Sum-rule bounds on the π polarizability of oxazole

Oxazole, C₃H₃NO, is the planar ring O–CH–N–CH–CH, numbered 1 to 5 in that order. The ring atoms lie on a circle in the yz plane, with z pointing from its centre to O1 and numbers increasing from +z towards +y, and outside bonds are radial. It has O1–C2 = 1.35, C2–N3 = 1.30, N3–C4 = 1.37, C4–C5 = 1.38, C5–O1 = 1.34 and C–H = 1.09 Å. Ĥ is the Coulomb Hamiltonian of 6 π electrons (30 more are frozen) in 5 orbitals: π₁² π₂² π₃² of Hartree–Fock (RHF) in cc-pVDZ, and the 2 virtual π combinations closest to the STO-3G space. Its rounded integrals define a finite-basis problem, not the continuum one. Energies are in Eh, with totals counted from E(RHF) = −244.641 Eh. The Fock levels are π₁ −0.662 (57% on O1), π₂ −0.447 (46% on N3), π₃ −0.337 (40% on C5), π₄ 0.235 (37% on C2) and π₅ 0.328 (39% on C4). Percentages are uncertified weights of orbitals on atoms and, below, of vectors in excitations i → a of the RHF determinant (only the largest are listed).

ψ is the lowest of 50 ¹A′ states (in Cs). An excited state n, at ω above it, has strength s = |⟨n|Z|ψ⟩|², where Z sums the electrons' coordinates. Bound α_zz = 2Σs/ω, and likewise α_yy, in atomic units, from the sums m_k = Σsωᵏ, which are expectation values in ψ, and a sharp floor under ω. Bounds are rounded outwards. Widths are taken from the printed bounds; other table entries, intermediate steps and diagnostics use unrounded values.

Z takes ψ into 49 excited ¹A′ states, as 46% π₂ → π₄ and 44% π₃ → π₅. The lowest (30% π₃ → π₅) has ω ≥ Δ = 0.324. Both ψ and Δ come from an untimed diagonalization, and are then verified. The sums are m₀ = 3.31723, m₁ = 1.65154, m₂ = 0.840149 and m₃ = 0.441084. Putting every ω at Δ gives Unsöld's α_zz ≤ 2m₀/Δ = 6.6345/0.324 ≈ 20.5. The mean is a₁ = m₁/m₀ = 0.49787, so by convexity α_zz ≥ 6.6345/0.49787 ≈ 13.32. With the variance b₁² = m₂/m₀ − a₁² ≈ 0.00540, the worst case is a 2×2 matrix with elements a₁, b₁ and a* that has one level at Δ. That needs a* = 0.324 + 0.00540/(0.49787 − 0.324) ≈ 0.355, so α_zz ≤ 6.6345/(0.49787 − 0.00540/0.3550) ≈ 13.75. From m₃ the true element is a₂ ≈ 0.7760, and 6.6345/(0.49787 − 0.00540/0.7760) ≈ 13.514 is a lower bound again. In general the sums through m_2k fix k Lanczos steps, and α_zz = 2m₀/(a₁ − b₁²/(a₂ − b₂²/…)). As the derivatives of 1/ω alternate in sign, this is too low when cut off after a_k (Gauss), and too high when closed by the a* that puts a pole at Δ (Radau):
k | a_k | b_k | a* | α_zz ≥ | ≤ | width/middle
1 | 0.4979 | 0.07345 | 0.3550 | 13.32 | 13.75 | 3.2%
2 | 0.7760 | 0.2314 | 0.4512 | 13.514 | 13.550 | 0.27%
3 | 0.9872 | 0.3586 | 0.5639 | 13.5288 | 13.5337 | 0.036%
4 | 1.311 | 0.4530 | 0.5987 | 13.5306 | 13.5314 | 0.0059%

The 4 steps take 0.2 ms. At k = 2, Gauss puts the rounded strengths 3.125 at 0.480 and 0.192 at 0.794, and Radau 0.132 at 0.324, 3.102 at 0.494 and 0.083 at 0.907. The uncertified spectrum's main lines are 2.51 at 0.467 (43% π₂ → π₄), 0.559 at 0.560 (37% π₁ → π₄) and 0.0909 at 0.669 (35% π₁ → π₅). Radau's pole at Δ gives 6.0% of its bound, but the real level only 0.19% of α_zz. The upper side has 52% of the unrounded slack. The oscillator strengths sum to 2m₁ = 3.30, against 6 active electrons.

Y takes ψ into 49 excited ¹A′ states, as 63% π₃ → π₄, 25% π₂ → π₅ and 4.1% π₁ → π₅. The lowest (30% π₃ → π₅) has ω ≥ Δ = 0.324. Here m₀ = 2.304, so α_yy ≤ 4.607/0.324 ≈ 14.3, and then:
k | a_k | b_k | a* | α_yy ≥ | ≤ | width/middle
1 | 0.4637 | 0.09953 | 0.3949 | 9.93 | 10.51 | 5.7%
2 | 0.7305 | 0.3653 | 0.7217 | 10.23 | 10.35 | 1.2%
3 | 1.123 | 0.4073 | 0.7378 | 10.295 | 10.315 | 0.19%

By each table's last row, the difference α_zz − α_yy lies in [3.2156, 3.2364], and its sign is settled at k = 1. At a frequency ν < 0.324, 2/ω becomes 1/(ω − ν) + 1/(ω + ν). At k = 4, the ν² coefficient of α_zz lies in [58.050, 58.129], and α_zz(ν) in:
ν | k = 1 | k = 2 | k = 4
0.097 | [13.85, 14.43] | [14.077, 14.135] | [14.1004, 14.1022]
0.19 | [15.5, 17.0] | [15.96, 16.17] | [16.024, 16.035]
0.29 | [20.1, 30.9] | [21.0, 23.5] | [21.32, 21.58]